Frustrating spins 1/2 on a 12-site fragment of the face-centred cubic lattice

All 12 sites have spin s = 1/2. H = Σ J Sᵢ·Sⱼ over 23 bonds:
J = 1 on 1–3, 2–3, 3–4, 3–7, 3–8, 3–9, 4–10, 5–10, 6–10, 9–10, 10–11, 10–12
J = x on 2–7, 2–8, 4–5, 4–8, 4–9, 5–6, 5–9, 5–11, 6–11, 7–8, 8–9
As x rises from 0, bound the first point x* at which the ground state's total spin changes.

Bounds are rounded outwards (lower ones down, upper ones up), and the intercepts and slopes of the states' lines are rounded up. Percentages come from the printed bounds.

Write H = A + xB. For x ≤ 0, Lieb–Mattis applies to the sublattices {1,2,4…9,11,12} and {3,10}, of spins 10×1/2 = 5 and 2×1/2 = 1, so S = 4. Let E be the lowest energy with S = 4, and F that of the other 6 sectors. Certified diagonalization (<0.1 s) gives, at x = 0:
S | multiplets | energy ≥ | slope ⟨B⟩ ≤
0 | 132 | −3.121 | 1.466
1 | 297 | −3.396 | 1.895
2 | 275 | −3.604 | 2.179
3 | 154 | −3.794 | 2.450
4 | 54 | −3.972 | 2.715
5 | 11 | −0.687 | 2.713
6 | 1 | 2.999 | 2.751

Split B into solvable pieces, with S(…) summing spins:
  0.5 S(4,9)·S(5,8) ≥ −0.5×1×(1 + 1) = −1
  0.5 S(2,7,8)² ≥ 0.5×(1/2)×(3/2) = 0.375; likewise S(5,6,11)²
  0.25 S(4,5,9)² ≥ 0.25×(1/2)×(3/2) = 0.1875; likewise S(4,8,9)²
Pairs in several pieces get their full J: 2×0.5 = 1 on 4–5, 4–9 (and pairs equivalent by symmetry). Subtract the squares' s(s+1) terms, 4.5×0.75 = 3.375. So B ≥ −1 + 2×0.375 + 2×0.1875 − 3.375 = −3.25. By Weyl, F ≥ −3.794 − 3.25x while E's state at x = 0 gives E ≤ −3.971 + 2.715x, so x* ≥ 0.177/5.965 ≥ 0.0296.

E and F are concave, so they lie above their chords and below their states' lines ⟨A⟩ + x⟨B⟩. The spin holds while one of E's lines is under F's chords, and has changed once one of F's lines is under E's chords. A coarse scan first finds the spin changed at x = 0.5, so start there.
x = 0.5: E ≥ −2.62 with line −3.964 + 2.692x, and F ≥ −4.016 (S = 2) with line −2.945 − 2.138x.
  −3.971 + 2.715x minus F's chord is −0.177 at 0 and 1.4025 at 0.5, so x* ≥ 0.5×0.177/1.5795 ≥ 0.056.
  −2.945 − 2.138x minus E's chord is 1.027 at 0 and −1.394 at 0.5, so x* ≤ 0.5×1.027/2.421 ≤ 0.22.
x = 0.1: E ≥ −3.701 with line −3.971 + 2.712x, and F ≥ −3.562 (S = 3) with line −3.769 + 2.086x.
  [0, 0.1] is safe: at worst, at 0.1, −3.699 < −3.562.
  −3.971 + 2.712x minus F's chord is −0.1378 at 0.1 and 1.401 at 0.5, so x* ≥ 0.1 + 0.4×0.1378/1.5388 ≥ 0.135.
  −2.945 − 2.138x minus E's chord is 0.5422 at 0.1 and −1.394 at 0.5, so x* ≤ 0.1 + 0.4×0.5422/1.9362 ≤ 0.213.
x = 0.25: E ≥ −3.295 with line −3.97 + 2.707x, and F ≥ −3.492 (S = 2) with line −2.997 − 1.977x.
  −3.971 + 2.712x minus F's chord is −0.1378 at 0.1 and 0.199 at 0.25, so x* ≥ 0.1 + 0.15×0.1378/0.3368 ≥ 0.161.
  −2.997 − 1.977x minus E's chord is 0.5063 at 0.1 and −0.19625 at 0.25, so x* ≤ 0.1 + 0.15×0.5063/0.70255 ≤ 0.209.
x = 0.18: E ≥ −3.484 with line −3.971 + 2.71x, and F ≥ −3.437 (S = 3) with line −3.613 + 0.98x.
  [0.1, 0.18] is safe: at worst, at 0.18, −3.483 < −3.437.
  −3.971 + 2.71x minus F's chord is −0.0462 at 0.18 and 0.1985 at 0.25, so x* ≥ 0.18 + 0.07×0.0462/0.2447 ≥ 0.193.
  −3.613 + 0.98x minus E's chord is 0.0474 at 0.18 and −0.073 at 0.25, so x* ≤ 0.18 + 0.07×0.0474/0.1204 ≤ 0.208.
x = 0.215: E ≥ −3.389 with line −3.9711 + 2.708x, and F ≥ −3.4248 (S = 2) with line −3.0315 − 1.8289x.
  −3.9711 + 2.708x minus F's chord is −0.04666 at 0.18 and 0.03592 at 0.215, so x* ≥ 0.18 + 0.035×0.04666/0.08258 ≥ 0.1997.
  −3.0315 − 1.8289x minus E's chord is 0.123298 at 0.18 and −0.0357135 at 0.215, so x* ≤ 0.18 + 0.035×0.123298/0.1590115 ≤ 0.2072.
x = 0.205: E ≥ −3.4161 with line −3.9712 + 2.7084x, and F ≥ −3.4153 (S = 3) with line −3.5718 + 0.7638x.
  [0.18, 0.205] is safe: at worst, at 0.205, −3.4159 < −3.4153.
  −3.9712 + 2.7084x minus F's chord is −0.000678 at 0.205 and 0.035906 at 0.215, so x* ≥ 0.205 + 0.01×0.000678/0.036584 ≥ 0.2051.
  −3.5718 + 0.7638x minus E's chord is 0.000879 at 0.205 and −0.018583 at 0.215, so x* ≤ 0.205 + 0.01×0.000879/0.019462 ≤ 0.2055.

So 0.2051 ≤ x* ≤ 0.2055. The width is 0.20% of the lower end, and Weyl's bound reached 14% of that end. To first order in x, S = 3 would cross at (−3.794 + 3.972)/(2.715 − 2.45) ≈ 0.672. Classical spins start to cant near 0.200. Further diagonalization finds a ground state with S = 3 at x = 0.206; S = 2 at x = 0.5 and 1; S = 0 at x = 1.5, 2, 3, 5 and 10.